Enclosing the natural occupation numbers of arsine

Arsine, AsH₃, has three equal bonds from As, spaced evenly about the z axis at the polar angle ∠HAsz, one of them in the yz plane. It has As–H = 1.53 Å and ∠HAsz = 56°. Ĥ is the Coulomb Hamiltonian of 8 electrons (28 more are frozen) in 8 orbitals: 7a₁² 5e⁴ 8a₁² of Hartree–Fock (RHF) in cc-pVDZ, and the span of their 4 most occupied MP2 natural virtuals. Its rounded integrals define a finite-basis problem, not the continuum one. Energies are in mEh, with totals counted from E(RHF) = −2235.898 Eh. The Fock levels are 7a₁ −829 (68% on As), 5e −491 (57% on H), 8a₁ −381 (84% on As), 6e 289 (58% on As), 9a₁ 478 (53% on H) and 10a₁ 610. Percentages are uncertified weights of orbitals on sets of like atoms and, below, of vectors in excitations i → a of the RHF determinant (only the largest are listed).

ψ is the lowest of 924 ¹A′ states (in Cs), and n₁ ≥ … ≥ n₈ are the eigenvalues of its spin-summed one-electron density matrix. Given sharp floors L under its energy and β under the next level, bound them from the energies E and occupations of trial states φ: configuration interaction truncated by excitation rank. Bounds are rounded outwards. Widths are taken from the printed bounds; other table entries, intermediate steps and diagnostics use unrounded values.

As an exception, sums of occupations come from their rounded bounds. The margin (±) from Weyl's inequality is rounded up.

The second ¹A′ level (82% 8a₁ → 6e), rounded down, is β = 341. A verified Cholesky factorization of Ĥ − β plus a rank-one term proves that only ψ lies below it (this step needs the whole matrix, and is not timed below). A converged Temple bound gives L ≈ −59.881. By Eckart, the angle between φ and ψ has sin²θ ≤ (E − L)/(β − L). Half of any orbital's occupation is a probability, sin²α, and no measurement separates two states by more than their angle, so α moves by at most θ. By min–max this holds for each n_k.

CISD lies 2.2347 above L, so θ ≤ arcsin √(2.2347/400.881) ≈ 0.07474. Its n₅ = 0.0315 has α = 0.1258, so ψ's lies between 2 sin²(0.1258 − θ) and 2 sin²(0.1258 + θ), in [0.005, 0.080]. Its n₄ = 1.9672 has α = 1.4424, so ψ's lies between 2 sin²(1.4424 − θ) and 2 sin²(1.4424 + θ), in [1.918, 1.995]. Weyl's inequality with the trace distance gives only n₅ = 0.0315 ± 0.150, which does not even prove it positive. The last column divides by the uncertified true n₅ = 0.0352.
φ | dimension | ms to find φ | E − L | θ ≤ | true θ (uncertified) | n₄ of φ | of ψ | n₅ of φ | of ψ | width/n₅
RHF | 1 | <0.1 | 59.9 | 0.397 | 0.23 | 2 | [1.701, 2] | 0 | [0, 0.299] | 8.5
CISD | 87 | 0.5 | 2.23 | 0.0748 | 0.033 | 1.9672 | [1.918, 1.995] | 0.0315 | [0.005, 0.080] | 2.1
CISDT | 299 | 4 | 1.72 | 0.0656 | 0.029 | 1.9666 | [1.924, 1.992] | 0.0322 | [0.007, 0.074] | 1.9
CISDTQ | 625 | 25 | 0.0271 | 0.00822 | 0.0029 | 1.9638 | [1.9593, 1.9681] | 0.0351 | [0.0309, 0.0396] | 0.25
CISDTQ5 | 837 | 61 | 0.0139 | 0.00589 | 0.0020 | 1.9638 | [1.9605, 1.9669] | 0.0351 | [0.0321, 0.0384] | 0.18
CISDTQ56 | 913 | 80 | 5.22×10⁻⁵ | 0.000362 | 0.00010 | 1.9638 | [1.96357, 1.96396] | 0.0352 | [0.03499, 0.03538] | 0.011

With CISDTQ56's θ ≤ 0.000362:
occupation | φ's natural orbital | in φ | α | in ψ
n₁ | 99% 7a₁ | 1.99164 | 1.50608 | [1.99154, 1.99173]
n₂, n₃ | 100% 5e | 1.97140 | 1.45094 | [1.97123, 1.97158]
n₄ | 99% 8a₁ | 1.96377 | 1.43579 | [1.96357, 1.96396]
n₅, n₆ | 100% 6e | 0.03518 | 0.13302 | [0.03499, 0.03538]
n₇ | 100% 9a₁ | 0.02129 | 0.10337 | [0.02114, 0.02145]
n₈ | 100% 10a₁ | 0.01013 | 0.07124 | [0.01003, 0.01024]

The weak occupations, from n₅ on, add up to [0.1011, 0.1025], while 8 less the others gives [0.1011, 0.1025]. Between 0.02 and 1.98, a common rule for choosing active orbitals, lie n₂ to n₇, and provably no others. Lowering L by 0.1 would widen n₅ to [0.027, 0.044], by 1 to [0.013, 0.067] and by 10 to [0, 0.164].